Glauber dynamics of the Ising antiferromagnet on the sawtooth chain

Every site of the sawtooth chain (each base site has 2 base bonds and 2 slanted bonds; each tip site has 2 slanted bonds) has a spin + or −. A configuration's weight has a factor 1/2 per bond with equal spins. At rate 1 each site is redrawn given the rest. Bound the generator's least nonzero decay rate Δ, for all large periodic systems whose length is a multiple of 6 cells.

All bounds and ranges are rounded outwards (lower limits down, upper ones up). The percentage width comes from the printed bounds.

Dobrushin's bound. A one-site difference between two coupled copies heals at rate 1. It spreads to a neighbour no faster than its influence, the total variation by which it changes that neighbour's law. So Δ ≥ 1 − Σ influence. Throughout, outside neighbours are treated as independent, even if shared or adjacent, which only adds cases. A site's law, as one neighbour (the partner) changes, with one row for each value of its odds:
other neighbours | odds +:− without the partner | P(+) if the partner is +, − | influence
base site, base bond:
base +, slanted ++ | 1:8 | 1/17, 1/5 | 12/85
base +, slanted +− | 1:2 | 1/5, 1/2 | 3/10
base +, slanted −− | 2:1 | 1/2, 4/5 | 3/10
base −, slanted −− | 8:1 | 4/5, 16/17 | 12/85
base site, slanted bond:
base ++, slanted + | 1:8 | 1/17, 1/5 | 12/85
base ++, slanted − | 1:2 | 1/5, 1/2 | 3/10
base +−, slanted − | 2:1 | 1/2, 4/5 | 3/10
base −−, slanted − | 8:1 | 4/5, 16/17 | 12/85
tip site, slanted bond:
slanted + | 1:2 | 1/5, 1/2 | 3/10
slanted − | 2:1 | 1/2, 4/5 | 3/10
Here weighting base and tip sites 21:13 multiplies each term by the neighbour's weight over the site's, and 1 − max(2·0.3 + (26/21)·0.3, (42/13)·0.3) gives Δ ≥ 1/35.

Pairs. Minus the generator is a sum H of projectors hₓ = 1 − (conditional average over site x), which commute unless adjacent, so H² ≥ H + Σ{h,h′} over bonds. Also {h,h′} ≥ −c(th + h′/t) for any t > 0, with c the two sites' maximal correlation given the rest. The largest distinct values:
bond | their odds without each other | joint weights | c²
base | 1:2, 1:2 | [[1,4], [4,4]] | 12²/(5·8·5·8) = 9/100
slanted | 1:2, 1:2 | [[1,4], [4,4]] | 12²/(5·8·5·8) = 9/100
So the largest c on each bond equals the largest influence, and this gains nothing on Dobrushin.

The coefficient of h may depend on the other sites, which h leaves alone. An exact check shows {h,h′} + ah + a′h′ ≥ 0 with these a, listed by the site's odds without its partner, for partner +, −:
base site, base bond: 1:8 → 0.167, 0.14; 2:1 → 0.287, 0.334; 8:1 → 0.14, 0.167; 1:2 → 0.334, 0.287
base site, slanted bond: 1:8 → 0.299, 0.036; 1:2 → 0.23, 0.18; 2:1 → 0.18, 0.23; 8:1 → 0.036, 0.299
tip site, slanted bond: 1:2 → 0.466, 0.466; 2:1 → 0.466, 0.466
Over its bonds, a site's a add up, for example, to 2·0.334 + 0.036 + 0.23 = 0.934 amid base ++, slanted +− (base); 2·0.287 + 2·0.18 = 0.934 amid base ++, slanted −− (base); 0.14 + 0.334 + 2·0.23 = 0.934 amid base +−, slanted ++ (base); 0.287 + 0.287 + 0.18 + 0.18 = 0.934 amid base +−, slanted +− (base); 0.334 + 0.14 + 2·0.23 = 0.934 amid base +−, slanted −− (base); 2·0.287 + 2·0.18 = 0.934 amid base −−, slanted ++ (base); 0.466 + 0.466 = 0.932 amid slanted +− (tip). The largest possible sum is 0.934, so Δ ≥ 0.066.

Clusters. A semidefinite program shares the products in H² among the bonds and the connected sets of k sites, so that each set's Σb{h,h′} + Σah is ≥ 0 for every boundary. Then Δ ≥ 1 − Σa, summed over the sets that contain a site.
k | shapes | boundary cases | Δ ≥ (each a constant) | Δ ≥ (each a depends on the neighbours) | unknowns in the latter | seconds
2 | 2 | 18 | 0.0291 | 0.0685 | 20 | 0.01
3 | 4 | 87 | 0.399 | 0.452 | 98 | 0.1
4 | 5 | 225 | 0.435 | 0.461 | 194 | 2
5 | 9 | 723 | 0.461 | 0.465 | 416 | 50
Without the positive products of non-neighbours, k = 5 gives 0.454.

Upper bound. Δ ≤ ⟨H²⟩/⟨H⟩ for any test function. Take Σεₓuₓ, with u = 1, −1 on +, − and ε having phases in multiples of π/3 whose differences have mean cosine −1 on base bonds and 0 on slanted bonds (averaging over the pattern's symmetric images gives every such bond that mean), of size 4:1 on base and tip sites. With dₓ = hₓuₓ, the ratio is 1 + 2Σ_bonds Re(ε*ε′)⟨dd′⟩/Σ_sites |ε|²⟨d²⟩. Each average lies between its extremes over all boundary conditions of a surrounding patch:
patch | ⟨d²⟩ base | ⟨d²⟩ tip | ⟨dd′⟩ base | ⟨dd′⟩ slanted | Δ ≤
7 sites (0.02 s) | 0.745 to 0.757 | 0.858 to 0.865 | 0.195 to 0.199 | 0.223 to 0.228 | 0.520
10 sites (0.02 s) | 0.75 to 0.753 | 0.86 to 0.863 | 0.1964 to 0.1972 | 0.225 to 0.2258 | 0.514
14 sites (0.04 s) | 0.7512 to 0.7514 | 0.8615 to 0.86158 | 0.19675 to 0.19679 | 0.22536 to 0.2254 | 0.512
20 sites (0.8 s) | 0.751269 to 0.751272 | 0.861538 to 0.861539 | 0.19677 to 0.196772 | 0.22538 to 0.225382 | 0.512
Per cell, the last is 1 + (−32·0.19677)/(16·0.751272 + 0.861539). So 0.465 ≤ Δ ≤ 0.512, a width of 9.2% of the upper bound.